A ferromagnet with one antiferromagnetic bond on a graph of six sites and eleven bonds

For spins ½, Dᵢⱼ = 1/4 − Sᵢ·Sⱼ projects a pair on its singlet. Up to which K is the polarized state, of energy 0, a ground state?
  (a) H = D₁₂ + D₁₃ + D₁₄ + D₂₃ + D₂₄ + D₂₅ + D₃₅ + D₃₆ + D₄₆ + D₅₆ − K·D₄₅
  (b) H = 2D₁₂ + 2D₁₃ + 2D₁₄ + D₂₃ + D₂₄ + D₂₅ + D₃₅ + 2D₃₆ + 2D₄₆ + 2D₅₆ − K·D₄₅
  (c) H = 4D₁₃ + 4D₁₄ + D₂₃ + D₂₄ + D₂₅ + D₃₅ + 4D₃₆ + D₄₅ + 4D₄₆ + D₅₆ − K·D₁₂
  (d) H = 2D₁₂ + 2D₁₃ + 2D₂₃ + 2D₂₄ + D₂₅ + 2D₃₅ + 2D₃₆ + 2D₄₅ + 2D₄₆ + 2D₅₆ − K·D₁₄

Bounds are rounded outwards (lower ones down, upper ones up).

(a) By the octopus inequality of Caputo, Liggett and Richthammer, a star of positive couplings obeys Σᵢ JᵢDₖᵢ ≥ Σ JᵢJⱼDᵢⱼ/ΣJ, summed over the pairs of its ends, just as a star of conductances equals a mesh. Remove sites 1, 2, 3 and 6 in turn:
  D₁₂ + D₁₃ + D₁₄ ≥ (1/3)D₂₃ + (1/3)D₂₄ + (1/3)D₃₄, making (4/3)D₂₃ and (4/3)D₂₄
  (4/3)D₂₃ + (4/3)D₂₄ + D₂₅ ≥ (16/33)D₃₄ + (4/11)D₃₅ + (4/11)D₄₅, making (9/11)D₃₄ and (15/11)D₃₅
  (9/11)D₃₄ + (15/11)D₃₅ + D₃₆ ≥ (27/77)D₄₅ + (9/35)D₄₆ + (3/7)D₅₆, making (5/7)D₄₅, (44/35)D₄₆ and (10/7)D₅₆
  (44/35)D₄₆ + (10/7)D₅₆ ≥ (220/329)D₄₅, making (65/47)D₄₅
So H ≥ (65/47 − K)D₄₅, whatever the number of flipped spins.

One flipped spin with amplitudes cᵢ has 2⟨ψ|Dᵢⱼ|ψ⟩ = (cᵢ − cⱼ)². Take the network's voltages, in reverse order: c₄ = 47, c₅ = 0,
  c₆ = (22c₄ + 25c₅)/47 = 22
  c₃ = (15c₅ + 11c₆ + 9c₄)/35 = 19
  c₂ = (4c₃ + 4c₄ + 3c₅)/11 = 24
  c₁ = (c₂ + c₃ + c₄)/3 = 30
Then 2⟨ψ|H|ψ⟩ = 6² + 11² + 17² + 5² + 23² + 24² + 19² + 3² + 25² + 22² − 47²K = 3055 − 2209K. The threshold is exactly K = 65/47 ≈ 1.3830.

Subtracting the mean of c leaves this unchanged, and makes the squared norm 4530 − 142²/6 = 3508/3. At K = 2, then, the ground-state energy is at least 65/47 − 2 = −29/47 ≥ −0.6171 and at most (3055 − 4418)/(2·(3508/3)) = −4089/7016 ≤ −0.5828. Numerically (uncertified) it is −0.591.

(b) Remove sites 1, 2, 3 and 6 in turn:
  2D₁₂ + 2D₁₃ + 2D₁₄ ≥ (2/3)D₂₃ + (2/3)D₂₄ + (2/3)D₃₄, making (5/3)D₂₃ and (5/3)D₂₄
  (5/3)D₂₃ + (5/3)D₂₄ + D₂₅ ≥ (25/39)D₃₄ + (5/13)D₃₅ + (5/13)D₄₅, making (17/13)D₃₄ and (18/13)D₃₅
  (17/13)D₃₄ + (18/13)D₃₅ + 2D₃₆ ≥ (306/793)D₄₅ + (34/61)D₄₆ + (36/61)D₅₆, making (47/61)D₄₅, (156/61)D₄₆ and (158/61)D₅₆
  (156/61)D₄₆ + (158/61)D₅₆ ≥ (12324/9577)D₄₅, making (323/157)D₄₅
So H ≥ (323/157 − K)D₄₅.

The voltages are c₄ = 157, c₅ = 0,
  c₆ = (78c₄ + 79c₅)/157 = 78
  c₃ = (18c₅ + 26c₆ + 17c₄)/61 = 77
  c₂ = (5c₃ + 5c₄ + 3c₅)/13 = 90
  c₁ = (c₂ + c₃ + c₄)/3 = 108
Then 2⟨ψ|H|ψ⟩ = 2·18² + 2·31² + 2·49² + 13² + 67² + 90² + 77² + 2·1² + 2·79² + 2·78² − 157²K = 50711 − 24649K. The threshold is exactly K = 323/157 ≈ 2.0573.

The squared norm becomes 56426 − 510²/6 = 13076. At K = 3, then, the ground-state energy is at least 323/157 − 3 = −148/157 ≥ −0.9427 and at most (50711 − 73947)/(2·13076) = −5809/6538 ≤ −0.8884. Numerically it is −0.901.

(c) Remove sites 6, 5, 3 and 4 in turn:
  4D₃₆ + 4D₄₆ + D₅₆ ≥ (16/9)D₃₄ + (4/9)D₃₅ + (4/9)D₄₅, making (13/9)D₃₅ and (13/9)D₄₅
  D₂₅ + (13/9)D₃₅ + (13/9)D₄₅ ≥ (13/35)D₂₃ + (13/35)D₂₄ + (169/315)D₃₄, making (48/35)D₂₃, (48/35)D₂₄ and (81/35)D₃₄
  4D₁₃ + (48/35)D₂₃ + (81/35)D₃₄ ≥ (192/269)D₁₂ + (324/269)D₁₄ + (3888/9415)D₂₄, making (1400/269)D₁₄ and (480/269)D₂₄
  (1400/269)D₁₄ + (480/269)D₂₄ ≥ (16800/12643)D₁₂, making (96/47)D₁₂
So H ≥ (96/47 − K)D₁₂.

The voltages are c₁ = 47, c₂ = 0,
  c₄ = (35c₁ + 12c₂)/47 = 35
  c₃ = (140c₁ + 48c₂ + 81c₄)/269 = 35
  c₅ = (9c₂ + 13c₃ + 13c₄)/35 = 26
  c₆ = (4c₃ + 4c₄ + c₅)/9 = 34
Then 2⟨ψ|H|ψ⟩ = 4·12² + 4·12² + 35² + 35² + 26² + 9² + 4·1² + 9² + 4·1² + 8² − 47²K = 4512 − 2209K. The threshold is exactly K = 96/47 ≈ 2.0426.

The squared norm becomes 6491 − 177²/6 = 2539/2. At K = 3, then, the ground-state energy is at least 96/47 − 3 = −45/47 ≥ −0.9575 and at most (4512 − 6627)/(2·(2539/2)) = −2115/2539 ≤ −0.8330. Numerically it is −0.852.

(d) Remove sites 6, 5, 2 and 3 in turn:
  2D₃₆ + 2D₄₆ + 2D₅₆ ≥ (2/3)D₃₄ + (2/3)D₃₅ + (2/3)D₄₅, making (8/3)D₃₅ and (8/3)D₄₅
  D₂₅ + (8/3)D₃₅ + (8/3)D₄₅ ≥ (8/19)D₂₃ + (8/19)D₂₄ + (64/57)D₃₄, making (46/19)D₂₃, (46/19)D₂₄ and (34/19)D₃₄
  2D₁₂ + (46/19)D₂₃ + (46/19)D₂₄ ≥ (46/65)D₁₃ + (46/65)D₁₄ + (1058/1235)D₃₄, making (176/65)D₁₃ and (172/65)D₃₄
  (176/65)D₁₃ + (172/65)D₃₄ ≥ (7568/5655)D₁₄, making (178/87)D₁₄
So H ≥ (178/87 − K)D₁₄.

The voltages are c₁ = 87, c₄ = 0,
  c₃ = (44c₁ + 43c₄)/87 = 44
  c₂ = (19c₁ + 23c₃ + 23c₄)/65 = 41
  c₅ = (3c₂ + 8c₃ + 8c₄)/19 = 25
  c₆ = (c₃ + c₄ + c₅)/3 = 23
Then 2⟨ψ|H|ψ⟩ = 2·46² + 2·43² + 2·3² + 2·41² + 16² + 2·19² + 2·21² + 2·25² + 2·23² + 2·2² − 87²K = 15486 − 7569K. The threshold is exactly K = 178/87 ≈ 2.0460.

The squared norm becomes 12340 − 220²/6 = 12820/3. At K = 3, then, the ground-state energy is at least 178/87 − 3 = −83/87 ≥ −0.9541 and at most (15486 − 22707)/(2·(12820/3)) ≤ −0.8448. Numerically it is −0.866.